A Landau-level droplet of six spin-polarized fermions at L = 27 with inverse-square repulsion: bounds from smaller clusters

Six spin-polarized fermions in the plane are restricted to one Landau level, with orbitals of angular momentum 0, 1, 2, … and total angular momentum L = 27, which leaves 58 states. A pair of relative angular momentum m (odd) has the energy V_m = 1/m, which is 1/r² in the lowest level, scaled. Bound the least interaction energy E.

Bounds are rounded outwards (lower ones down, upper ones up), the certificate's constant down, and the first term of each S(x) up. Gaps come from the printed numbers.

The energy is Σ V_m n_m, where n_m ≥ 0 is the mean number of pairs with that m, so conditions on the n_m bound it from below. The m of the 15 pairs sum to 6/2 times the part of L that isn't in the centre of mass, so Σ m n_m ≤ 6·27/2 = 81, a mean m ≤ 27/5. The optimum, on the convex hull of V_m, is n₅ = 12 and n₇ = 3, with V₅ = 0.2 and V₇ = 1/7, so E ≥ 12·0.2 + 3·(1/7) → 2.82.

The guiding-centre structure factor at wave number √x is a mean square. Averaged over directions, that says S(x) = 3 exp(x/2) + Σ n_m L_m(x) ≥ 0, with Laguerre's L_m. With the first term rounded up, that optimum has S(0.6) ≈ 4.05 + 12·(−0.534) + 3·(−0.504) ≈ −3.9. Imposing it at 19 points up to x = 5 gives 3.86, at n₃ ≈ 10.25, n₉ ≈ 0.998 and n₁₁ ≈ 3.75 (rounded afterwards). The rounded certificate is V_m ≥ 0.6132 − 0.0494 m + 0.312 L_m(0.7) for m = 1, 3, …, 27, so E ≥ 15·0.6132 − 0.0494·81 − 0.312·4.26 ≥ 3.86.

Clusters give another bound. Let e_k(M) be the least energy of k particles with angular momentum M. Any k of the six have the same energy per pair as the whole, and a mean internal M ≤ 27(k − 1)/5, so the lower convex hull of e_k over all M ≤ 27 bounds that energy. Only M near the mean are listed, but the hull also takes in the others, bounded by diagonalization or by the hull for k − 1.
k = 3, mean M ≤ 54/5: for M = 6 to 15, e₃ ≥ 1.3, 1.3, 1.3, 0.7543, 0.7543, 0.7236, 0.55, 0.55, 0.5452, 0.4305. The hull rests on M = 9 and 12, so E ≥ (15/3)·[(2/5)·0.7543 + (3/5)·0.55] ≥ 3.15.
k = 4, mean M ≤ 81/5: for M = 12 to 21, e₄ ≥ 2.4621, 2.4107, 1.817, 1.817, 1.7725, 1.7541, 1.2795, 1.2795, 1.2419, 1.1829. The hull rests on M = 14 and 18, so E ≥ (15/6)·[(9/20)·1.817 + (11/20)·1.2795] ≥ 3.80.
k = 5, mean M ≤ 108/5: for M = 17 to 26, e₅ ≥ 4.2936, 3.7861, 3.7861, 3.3085, 3.3085, 2.9873, 2.9873, 2.9278, 2.4497, 2.4497. The hull rests on M = 20 and 25, so E ≥ (15/10)·[(17/25)·3.3085 + (8/25)·2.4497] ≥ 4.55.

From above, the best single configuration, in the orbitals 2, 3, 4, 5, 6, 7, has n₁, n₃, …, n₁₅ ≈ 3.37, 2.56, 2.72, 2.81, 2.02, 1.10, 0.42, 0 and, from all its unrounded n_m, E ≤ 5.53. Diagonalization gives 2.54, 4.33, 2.61, 2.10, 1.54, 0.92, 0.52, 0.31 and E ≤ 5.13.
bound | largest matrix | E ≥ | gap/5.13 | time
pairs | 1 | 2.82 | 45% | –
pairs and S(x) | 1 | 3.86 | 25% | 8 ms
k = 3 | 19 | 3.15 | 39% | 10 ms
k = 4 | 54 | 3.80 | 26% | 20 ms
k = 5 | 119 | 4.55 | 11% | 40 ms

For L = 24 to 29, the best of these methods, rerun at each L, put E in [5.24, 5.95], [4.96, 5.45], [4.75, 5.45], [4.55, 5.13], [4.34, 5.13], [4.13, 4.83].